Two strictly correlated electrons in a power-law cloud with a dome-shaped core

In continuous three-dimensional space, two electrons have a density ρ that is the sum of a part ∝ (1 − r²/4)^(3/2) for r < 2, holding 0.8, and a part ∝ (1 + r²/36)⁻⁴, holding 1.2. Pairs at distance d repel with w = 1/d. V is the least mean repulsion of any plan, a joint distribution of the two positions with density ρ.

Bounds on the repulsion are rounded outwards (lower ones down, upper ones up). Gaps come from the printed numbers.

The distance is at most r₁ + r₂, with equality on opposite sides of the centre. Its mean is therefore at most ∫rρ ≈ 0.8·1.164 + 1.2·5.093 ≈ 7.043, and as w is falling and convex, V ≥ w(∫rρ) ≥ 0.141. Placing the second electron at −r₁ gives V ≤ ∫ρ/(4r) ≤ 0.289. Convexity also makes it best to match small radii with large ones, since swapping partners brings two distances closer together whenever one pair has both larger radii. With N(r) the mean number within r, the optimal plan has N(r₁) = t and N(r₂) = 2 − t, for t uniform in (0, 1). The two radii meet at r = 2.49.

To bound its energy, cut t into K equal slices. Since w is convex, a pair's mean repulsion in a slice is at least w at its mean distance (Jensen), and at most the chord of w there, drawn across all distances that the positions' ranges allow (w at the least, if they are unbounded). For K = 5, with the chords from unrounded radii:
t | inner radius | outer radius | mean distance | repulsion ≥ | ≤
0 to 0.2 | 0 to 0.872 | 7.46 to ∞ | 0.64069 + 10.434 | 0.0902 | 0.1341
0.2 to 0.4 | 0.872 to 1.15 | 5.60 to 7.46 | 1.02 + 6.43 | 0.1342 | 0.1371
0.4 to 0.6 | 1.15 to 1.39 | 4.43 to 5.60 | 1.273 + 4.983 | 0.1598 | 0.1619
0.6 to 0.8 | 1.39 to 1.67 | 3.46 to 4.43 | 1.52 + 3.94 | 0.1831 | 0.1855
0.8 to 1 | 1.67 to 2.49 | 2.49 to 3.46 | 1.986 + 2.989 | 0.2010 | 0.2076

Averaging over the slices, with the last upper bound standing for V in gap/V:
K | V ≥ | V ≤ | gap/V | time
1 | 0.141 | 0.402 | 168% | <0.01 s
2 | 0.150 | 0.205 | 35% | <0.01 s
5 | 0.15366 | 0.16524 | 7.5% | 0.01 s
20 | 0.15476 | 0.15617 | 0.91% | 0.03 s
100 | 0.154941 | 0.155095 | 0.099% | 0.2 s
500 | 0.1549632 | 0.1549826 | 0.013% | 0.8 s

The dual certificate is the Kantorovich potential u, with u′(r) = w′(r + f), where f is the partner's radius, and u(∞) = 0. Then u(r₁) + u(r₂) − w(d) is greatest on the plan, where it equals 0.319, so V = ∫ρu − 0.319. Uncertified values:
r | N(r) | f | w(r + f) | u(r) | u(f)
0.31 | 0.010 | 16.7 | 0.059 | 0.319 | 0.059
0.53 | 0.050 | 11.34 | 0.084 | 0.318 | 0.086
0.78 | 0.148 | 8.266 | 0.111 | 0.315 | 0.115
1 | 0.284 | 6.52 | 0.133 | 0.312 | 0.140
1.2 | 0.439 | 5.34 | 0.153 | 0.308 | 0.164
1.4 | 0.605 | 4.40 | 0.172 | 0.303 | 0.189
1.6 | 0.756 | 3.67 | 0.190 | 0.296 | 0.213
1.9 | 0.898 | 3.00 | 0.204 | 0.284 | 0.239
2.7 | 1.040 | 2.27 | 0.201 | 0.252 | 0.269
3.9 | 1.293 | 1.53 | 0.184 | 0.205 | 0.298
5.6 | 1.600 | 1.15 | 0.148 | 0.158 | 0.309
8.2 | 1.848 | 0.787 | 0.111 | 0.115 | 0.315